Ising model on the ABC-stacked kagome lattice, with J₁, J₂, J₃, J₃′ and J₅

The infinite ABC-stacked kagome lattice has sites (3,0,0), (1,1,0), (0,1,1), repeated with periods (2,0,1), (0,2,−1) and (−2,2,1), with metric R² = x² + xy + y² + 4z². Each site has a spin σ = ±1, and H = Σ J σᵢσⱼ, counting each pair once, with couplings labelled by symmetry class.

class | R² | example | pairs per site
1 | 3 | (3,0,0) to (1,1,0) | 2
2 | 5 | (1,1,0) to (0,1,1) | 2
3 | 8 | (−2,1,0) to (0,1,1) | 2
3′ | 8 | (0,3,0) to (0,1,1) | 1
5 | 11 | (3,0,0) to (0,1,1) | 4

Bound the ground-state energy per site, E₀, for (J₁, J₂, J₃, J₃′, J₅) = (5, 1, 2, −2, −1), (8, 5, 2, 1, −4), (5, −2, 2, −1, −1) and (3, −2, 1, −1, 3).

With spatial averages C = ⟨σᵢσⱼ⟩, the energy per site is E = 2J₁C₁ + 2J₂C₂ + 2J₃C₃ + J₃′C₃′ + 4J₅C₅. An inequality that holds in every state of a small cluster can be averaged over all the cluster's symmetry images. That makes it a linear constraint on these moments in any configuration, periodic or not. Below, a, b, c, … are the values on a cluster's sites, in order, and brackets give the classes of their pairs. Each step adds a constraint that the last optimum violates, and minimizes E again. The steps were picked from a wider search, with the final certificate known.

For (5, 1, 2, −2, −1), E = 10C₁ + 2C₂ + 4C₃ − 2C₃′ − 4C₅. Term by term, E ≥ −22 at the moments (C₁, C₂, C₃, C₃′, C₅) = (−1, −1, −1, 1, 1).
On the equilateral triangle a (2,−1,0), b (3,0,0), c (1,1,0) [all pairs in class 1], ⟨(a+b+c)²⟩ = 3 + 6C₁ ≥ 1, as the sum is odd, so L₁ = 1 + 3C₁ ≥ 0. It was −2 at the last optimum; now linear programming gives E ≥ −46/3 at (−1/3, −1, −1, 1, 1).
On the triangle a (3,0,0), b (1,−1,1), c (0,1,1) [bc in class 1; ab, ac in 5], (b+c−a)² ≥ 1 gives L₂ = 1 + C₁ − 2C₅ ≥ 0. It was −4/3; now E ≥ −38/3 at (−1/3, −1, −1, 1, 1/3).
On (2,−1,0), (1,1,0), (0,1,1) [ab in 1; bc in 2; ac in 3], (a+b+c)² ≥ 1 gives L₃ = 1 + C₁ + C₂ + C₃ ≥ 0. It was −4/3; now E ≥ −10 at (−1/3, 1/3, −1, 1, 1/3).
On (1,1,0), (0,3,0), (0,1,1) [ab in 1; ac in 2; bc in 3′], (a+b−c)² ≥ 1 gives L₄ = 1 + C₁ − C₂ − C₃′ ≥ 0. It was −2/3; now E ≥ −26/3 at (−1/3, −1/3, −1/3, 1, 1/3).
The certificate is E + 26/3 = (2/3)L₁ + 2L₂ + 4L₃ + 2L₄, in which no term is negative. From above, a search of periodic cells suggests σ = −1 only at (1,1,0), (1,−1,1), (−1,0,1), (1,0,2), (0,3,3), (0,1,4), with periods (−2,4,0), (2,0,−2), (4,0,2) (12-site cell). Per cell 16 of 24, 16 of 24, 16 of 24, 0 of 12 and 16 of 48 pairs are antiparallel, which matches the optimum, so E₀ = −26/3.
Relative to the ordering energy (a uniformly random configuration’s energy minus this one’s), 26/3, the gap went 154%, 77%, 46%, 15%, 0, and dropping one constraint reopens it to 15% (L₁), 31% (L₂), 46% (L₃) or 15% (L₄). For general couplings the multipliers are (2J₁ + 2J₂ − 4J₃ + 2J₅)/3 on L₁, −2J₅ on L₂, 2J₃ on L₃, 2J₃ − 2J₂ on L₄ and 2J₂ − 2J₃ − J₃′ on (1 − C₃′). Varying J₃′ alone, the proof holds for J₃′ ≤ −2.

For (8, 5, 2, 1, −4), E = 16C₁ + 10C₂ + 4C₃ + C₃′ − 16C₅. With L₁ to L₄, E ≥ −61/3 at (−1/3, −1, 1/3, −1, 1/3).
On (1,1,0), (0,1,1), (1,2,1) [bc in 1; ab, ac in 2], (a+b+c)² ≥ 1 gives L₅ = 1 + C₁ + 2C₂ ≥ 0. It was −4/3; now E ≥ −49/3 at (−1/3, −1/3, −1/3, −1, 1/3).
On the sites of L₄, (a+b+c)² ≥ 1 gives L₆ = 1 + C₁ + C₂ + C₃′ ≥ 0. It was −2/3; now E ≥ −47/3 at (−1/3, −1/3, −1/3, −1/3, 1/3).
On a (1,1,0), b (−1,2,0), c (0,3,0), d (0,1,1), e (1,2,1) [ab, ac, bc, de in 1; ad, ae, bd, ce in 2; be, cd in 3′], ⟨(a+b+c+d+e)²⟩ = 5 + 8C₁ + 8C₂ + 4C₃′ ≥ 1, so L₇ = 1 + 2C₁ + 2C₂ + C₃′ ≥ 0. It was −2/3; now E ≥ −15 at (−1/3, −1/3, −1/3, 1/3, 1/3).
The certificate is E + 15 = 8L₂ + 4L₃ + 2L₅ + L₇. Take σ = −1 only at (1,−2,0), (1,1,0), (1,−1,1), (1,0,2), (0,3,3), (0,1,4), with periods (−2,4,0), (2,0,−2), (4,0,2) (12-site cell). Per cell 16 of 24, 16 of 24, 16 of 24, 4 of 12 and 16 of 48 pairs are antiparallel, which matches the optimum, so E₀ = −15.
Relative to the ordering energy, 15, the gap went 36%, 8.9%, 4.4%, 0, and dropping one constraint reopens it to 71% (L₂), 18% (L₃), 13% (L₅) or 4.4% (L₇). The simpler choice of σ = −1 only where y + z ≡ 0 mod 2 (6-site cell) has moments (−1/3, 1/3, −1, −1, 1/3), so the certificate's nonzero term is L₅ = 4/3, and it lies 2·(4/3) = 8/3 above the lower bound.

For (5, −2, 2, −1, −1), E = 10C₁ − 4C₂ + 4C₃ − C₃′ − 4C₅. With L₁ to L₇, E ≥ −37/3 at (−1/3, 1, −1, −1/3, 1/3).
On the sites of L₅, (b+c−a)² ≥ 1 gives L₈ = 1 + C₁ − 2C₂ ≥ 0. It was −4/3; now E ≥ −31/3 at (−1/3, 1/3, −1, 1/3, 1/3).
On the sites of L₇, ⟨(a+b+c−d−e)²⟩ = 5 + 8C₁ − 8C₂ − 4C₃′ ≥ 1, so L₉ = 1 + 2C₁ − 2C₂ − C₃′ ≥ 0. It was −2/3; now E ≥ −29/3 at (−1/3, 1/3, −1, −1/3, 1/3).
The certificate is E + 29/3 = (5/3)L₁ + 2L₂ + L₈ + L₉ + 4(1 + C₃). Take σ = −1 only at (1,1,0), (−1,0,1), (0,1,1), (1,0,2), (1,3,2), (0,3,3), with periods (−2,4,0), (2,0,−2), (4,0,2) (12-site cell). Per cell 16 of 24, 8 of 24, 24 of 24, 8 of 12 and 16 of 48 pairs are antiparallel, which matches the optimum, so E₀ = −29/3.
Relative to the ordering energy, 29/3, the gap went 28%, 6.9%, 0, and dropping one constraint reopens it to 28% (L₂), 6.9% (L₈) or 6.9% (L₉). Dropping just L₁ costs nothing. As C₂ = 1/3 + (1/6)L₁ − (1/2)L₈, any configuration within ε of E₀ has 1/3 − (1/2)ε ≤ C₂ ≤ 1/3 + (1/10)ε.

For (3, −2, 1, −1, 3), E = 6C₁ − 4C₂ + 2C₃ − C₃′ + 12C₅. With L₁ to L₉, E ≥ −17 at (−1/3, 1/3, −1, −1/3, −1).
On the sites of L₂, (a+b+c)² ≥ 1 gives L₁₀ = 1 + C₁ + 2C₅ ≥ 0. It was −4/3; now E ≥ −13 at (1, 1, −1, 1, −1).
On the sites of L₃, (a−b+c)² ≥ 1 gives L₁₁ = 1 − C₁ − C₂ + C₃ ≥ 0. It was −2; now E ≥ −9 at (−1/3, 1/3, −1, −1/3, −1/3).
On (2,−1,0), (3,0,0), (0,1,1) [ab in 1; ac in 3; bc in 5], (a+b+c)² ≥ 1 gives L₁₂ = 1 + C₁ + C₃ + C₅ ≥ 0. It was −2/3, but (0, 1/2, −1/2, 0, −1/2) still reaches −9.
On a (2,−1,0), b (3,0,0), c (1,1,0), d (0,1,1), e (1,2,1) [ab, ac, bc, de in 1; cd, ce in 2; ad, be in 3; ae, bd in 5], ⟨(a+b−c+d+e)²⟩ = 5 − 4C₂ + 4C₃ + 4C₅ ≥ 1, so L₁₃ = 1 − C₂ + C₃ + C₅ ≥ 0. It was −1/2, but (1, 1, 1, 1, −1) still reaches −9.
On a (3,0,0), b (1,1,0), c (0,3,0), d (0,1,1), e (1,2,1), f (2,3,1), add these lines, whose means follow the arrows:
  bc + de − ef → C₁
  −(bd + be + ce) → −3C₂
  cf → C₃
  −cd → −C₃′
  ad + af + bf → 3C₅
Over 2⁶ states the least sum is −3, so L₁₄ = 3 + C₁ − 3C₂ + C₃ − C₃′ + 3C₅ ≥ 0. It was −2; now E ≥ −8 at (0, 1/2, 0, 0, −1/2).
The certificate is E + 8 = (1/2)L₉ + (9/2)L₁₀ + (3/2)L₁₃ + (1/2)L₁₄. Take σ = −1 only at (1,0,−1), (2,1,−1), (2,−1,0), (3,0,0), (1,1,0), (−1,2,0), (3,−2,1), (0,1,1), (3,1,1), (−1,3,1), (−1,1,2), (0,1,4), with periods (4,0,2), (0,4,−2), (−4,4,2) (24-site cell). Per cell 24 of 48, 12 of 48, 24 of 48, 12 of 24 and 72 of 96 pairs are antiparallel, which matches the optimum, so E₀ = −8.
Relative to the ordering energy, 8, the gap went 113%, 63%, 13%, 13%, 13%, 0, and dropping one constraint reopens it to 4.2% (L₉), 71% (L₁₀), 6.3% (L₁₃) or 13% (L₁₄). For general couplings the multipliers are J₃′ − J₂ − J₃ on L₈, (2J₁ + J₂ + 2J₃ − J₃′ − 2J₅)/2 on L₉, (2J₁ + J₂ + J₃′ + 2J₅)/2 on L₁₀, (2J₁ + J₂ + 6J₃ + J₃′ − 2J₅)/2 on L₁₃ and (2J₅ − 2J₁ − J₂ − 2J₃ − J₃′)/2 on L₁₄. Varying J₅ alone, the proof holds for 5/2 ≤ J₅ ≤ 7/2. Below 5/2 the structure is beaten by σ = −1 only where y ≡ 0, 1 mod 4 (6-site cell), with moments (−1/3, 1/3, −1/3, −1/3, −1/3).

The searches whose results were kept took 0.1 s, with candidate clusters and inequalities already listed.